Heisenberg network of five spins with a mode that reaches one spin

With Pauli matrices X, Y, Z, and no cut-off on the quanta, whose energy is the unit,
H = h + a†a + gV(a + a†), g = 1.5,
h = Z₁ + Z₂ + Z₃ + Z₄ + Z₅ + X₁X₂ + Y₁Y₂ + Z₁Z₂ + X₁X₄ + Y₁Y₄ + Z₁Z₄ + X₂X₃ + Y₂Y₃ + Z₂Z₃ + X₂X₅ + Y₂Y₅ + Z₂Z₅ + X₃X₄ + Y₃Y₄ + Z₃Z₄ + X₃X₅ + Y₃Y₅ + Z₃Z₅ + X₄X₅ + Y₄Y₅ + Z₄Z₅,
V = Z₂.
Enclose the lowest energy E.

Bounds, which may include a small safety margin, are rounded outwards (lower ones down, upper ones up). Gaps come from the printed numbers.

h has the lowest level −10.000. With |A|² = A†A, dropping |a + gV|² leaves h − 2.25V² ≥ −12.250, where
V² = 1.
The bound ignores the commutators
C = [h, V] = −2i(X₁Y₂ − Y₁X₂ − X₂Y₃ + Y₂X₃ − X₂Y₅ + Y₂X₅),
D = [V, C] = −4(X₁X₂ + Y₁Y₂ + X₂X₃ + Y₂Y₃ + X₂X₅ + Y₂Y₅),
C†C = 24 − 8(Z₁Z₂ − X₁X₃ − Y₁Y₃ − X₁X₅ − Y₁Y₅ + Z₂Z₃ + Z₂Z₅ − X₃X₅ − Y₃Y₅).

Eigenstates have ⟨[H, Va]⟩ = ⟨(C − V)a − gV²⟩ = 0. Adding cg times this and its adjoint turns the square into |a + g(1 − c)V − gcC|², and leaves h − g²[(1 + c²)V² − c(1 − c)D + c²C†C]. Its lowest level, a lower bound on E for any c, is at least −11.509 at c = 0.03, −11.198 at 0.05, −11.163 at 0.1, −12.574 at 0.15 and −15.367 at 0.2 (near the best of eleven values tried, 10 ms in all). For c = 0.1 the operator is
h − 2.2725V² + 0.2025D − 0.0225C†C = −2.8125 + Z₁ + Z₂ + Z₃ + Z₄ + Z₅ + 0.19(X₁X₂ + Y₁Y₂ + X₂X₃ + Y₂Y₃ + X₂X₅ + Y₂Y₅) + 1.18(Z₁Z₂ + Z₂Z₃ + Z₂Z₅) − 0.18(X₁X₃ + Y₁Y₃ + X₁X₅ + Y₁Y₅) + X₁X₄ + Y₁Y₄ + Z₁Z₄ + X₃X₄ + Y₃Y₄ + Z₃Z₄ + Z₃Z₅ + X₄X₅ + Y₄Y₅ + Z₄Z₅ + 0.82(X₃X₅ + Y₃Y₅).

The adiabatic bound works with the coordinate q = (a + a†)/2 instead. The zero-point energy of an oscillator of frequency κ gives a†a ≥ (1 − κ²)q² − (1 − κ)/2, and what is left can be minimized at each q. The lowest level of h + 3qV is concave in q, so it lies above its chords, and its slope is at most 3 in size. At q = −1.75, −1.5, …, 1.75 it is at least −13.7, −13.045, −12.412, −11.808, −11.246, −10.741, −10.316, −10.001, −9.826, −9.814, −9.967, −10.547, −11.255, −11.973, −12.698. With κ = 0.15 the worst piece is −9.247 + 2.532q + 0.9775q² − 0.425, at q ≈ −1.295, so E ≥ −11.312. A finer and wider grid gives −11.310 at κ = 0.15, and a coherent state at q = −1.25 gives E ≤ −10.848.

Ritz gives −10.435 with 1 quantum, −10.667 with 2, −10.869 with 4 and −10.91992 with 8. From below, E ≥ x if every 32×32 pivot Fₙ = h + n − x − (n + 1)g²VFₙ₊₁⁻¹V is positive, where a completed square shows Fₙ ≥ n/2 for large n. With that and Ritz at 26 quanta, E is in [−10.9203437, −10.9203436] (60 ms). Relative to the shift from h's level (≈ 0.920) the gaps are 145% (square), 26% (commutator) and 42% (adiabatic).

uncertified means | h | D | C†C
lowest level at c = 0 | −10.00 | 13.33 | 53.33
at c = 0.1 | −9.04 | 6.47 | 51.40
Ritz state, with ⟨a†a⟩ ≈ 1.4 | −9.39 | 8.53 | 51.66

As g varies, with the lower bounds on the left:
g | square | commutator (c) | adiabatic (κ) | E | coherent state
0.375 | −10.141 | −10.049 (0.1) | −10.150 (0.85) | [−10.033, −10.032] | −10.016
0.75 | −10.563 | −10.205 (0.1) | −10.363 (0.6) | [−10.143, −10.142] | −10.085
1.125 | −11.266 | −10.508 (0.1) | −10.702 (0.35) | [−10.391, −10.390] | −10.297
1.5 | −12.250 | −11.163 (0.1) | −11.310 (0.15) | [−10.921, −10.920] | −10.848
2.25 | −15.063 | −13.308 (0.05) | −13.666 (0.05) | [−13.201, −13.200] | −13.176
3 | −19.000 | −17.013 (0.03) | −17.400 (0.05) | [−16.911, −16.910] | −16.900